47 + 2 unequal charges on the sphere S⁵ with the logarithmic repulsion −ln r

49 classical particles lie on the unit sphere in ℝ⁶: 47 of kind A with charge q = 1 and 2 of kind B with charge q = 3. A pair at chord distance r has the energy qq′ times −ln r. Enclose the lowest total energy E₀.

Bounds are rounded outwards (lower ones down, upper ones up). Unless stated otherwise, gaps come from the printed bounds, and shares of the gap are rounded so that they add up.

With t = x·y = 1 − r²/2, two unit charges have f(t) = −½ ln(2 − 2t). The zonal polynomials of S⁵ are P₁ = t, P₂ = (6t² − 1)/5, P₃ = (8t³ − 3t)/5, P₄ = (80t⁴ − 48t² + 3)/35, … By the addition theorem, Σ_ij z_i z_j P_k(t_ij) ≥ 0 for any weights z.

First take z = q. Then any h = Σ c_k P_k ≤ f with c₁, c₂, … ≥ 0 gives E₀ ≥ [2809c₀ − 65h(1)]/2, as Σq = 53 and Σq² = 65. That is the Delsarte–Yudin problem for M = 2809/65 ≈ 43.215 equal particles. If their low multipoles vanished, a particle's partners would have Σ t^j = M⟨t^j⟩ − 1, with the uniform average ⟨t^j⟩, that is −1, 6.2026, −1, 1.701, −1, 0.3505, … The best h of degree m touches f at the nodes t of their Gauss or Radau rule, with weights w, and proves 32.5 Σ w f. The table uses the unrounded t and w.
m | t (w) | f(t) | lower bound
1 | −0.024 (42.22) | −0.3583 | −491.6
2 | −1 (5.62), 0.126 (36.6) | −0.6931, −0.2791 | −458.6
3 | −0.454 (18.62), 0.316 (23.59) | −0.5338, −0.1565 | −443.12
4 | −1 (1.06), −0.349 (20.78), 0.358 (20.38) | −0.6931, −0.4962, −0.1246 | −441.46
5 | −0.948 (1.35), −0.338 (20.71), 0.361 (20.16) | −0.6800, −0.4921, −0.1227 | −441.41

A single h touches f at the same t for all pairs, whatever their charges. Instead give pairs of the kinds a and b their own h_ab = c_ab + Σ G_k[a, b] P_k ≤ f. If the matrices G_k are positive semidefinite, each multipole term T_k = ½ Σ_ij q_i q_j G_k[a_i, a_j] P_k(t_ij) is nonnegative, and E is a constant plus Σ_pairs qq′(f − h_ab) + Σ T_k. A certificate of degree 4, checked in interval arithmetic, is
h_AA = −0.297738 + 0.5749 P₁ + 0.2685 P₂ + 0.13125 P₃ + 0.04224 P₄
h_AB = −0.301917 + 0.55568 P₁ + 0.23241 P₂ + 0.08733 P₃ + 0.01351 P₄
h_BB = −0.306775 + 0.53711 P₁ + 0.20118 P₂ + 0.05811 P₃ + 0.00433 P₄
The G_k pass an exact positivity test, with determinants 4.3×10⁻⁶, 2.4×10⁻⁶, 4.1×10⁻⁷, 3.8×10⁻⁷. The constant is qq′c_ab for each pair, less ½q² Σ_k G_k[a, a] for each particle:
E₀ ≥ 1081 × (−0.297738) + 282 × (−0.301917) + 9 × (−0.306775) − 23.5 × 1.01689 − 9 × 0.80073 = −440.859832.

Semidefinite programs give the best certificates. The middle columns are the dual optimum's nearest shell with at least 0.05 partners, as t (partners), and are uncertified.
degree | A around A | A around B | B around B | lower bound | seconds
1 | −0.015 (46) | −0.055 (47) | −0.097 (1) | −491.5 | 0.07
2 | 0.141 (39.75) | 0.071 (41.19) | −0.004 (1) | −458.4 | 0.1
4 | 0.399 (20.79) | 0.202 (29.94) | 0.053 (1) | −440.857 | 0.2
5 | 0.416 (19.13) | 0.234 (27.03) | 0.077 (1) | −440.414 | 0.2
6 | 0.416 (19.13) | 0.234 (27.03) | 0.077 (1) | −440.414 | 0.3
10 | 0.416 (19.1) | 0.232 (27.15) | 0.078 (1) | −440.413 | 0.5
18 | 0.416 (19.1) | 0.232 (27.16) | 0.078 (1) | −440.413 | 0.8

The best of 602 numerical descents has its nearest pairs in these ranges (up to four in a row).
pairs | t (partners) | energy of all such pairs
A around A | 0.58 (0.26), 0.51 to 0.26 (17.57), 0.14 to 0.12 (2.04), 0.02 to −0.56 (23.53) | −338.4406
A around B | 0.29 to 0.21 (25), 0.15 (1), −0.27 (4), −0.4 to −0.53 (16) | −98.7367
B around B | 0.04 (1) | −2.9227
So −440.413 ≤ E₀ ≤ −440.100. Relative to the correlation energy (the 39.93 saved over random positions), the gap is 3.3% with a single h of degree 5, and with matrices 129% at degree 1, 46% at 2, 1.9% at 4, 0.79% at 5, 0.79% at 6, 0.78% at 10 and 0.78% at 18.

From unrounded values, the last gap comes from f − h on AA pairs (49%), T₅ (25%), T₈ (8%), T₄ (7%) and other terms, each no larger (11% in all). In the degree-18 certificate, the top eigenvectors of G₁, G₂, …, times the charges, weight a B 2.88, 2.49, 1.76, 0.56, −1.08 times as much as an A, against the charge ratio 3.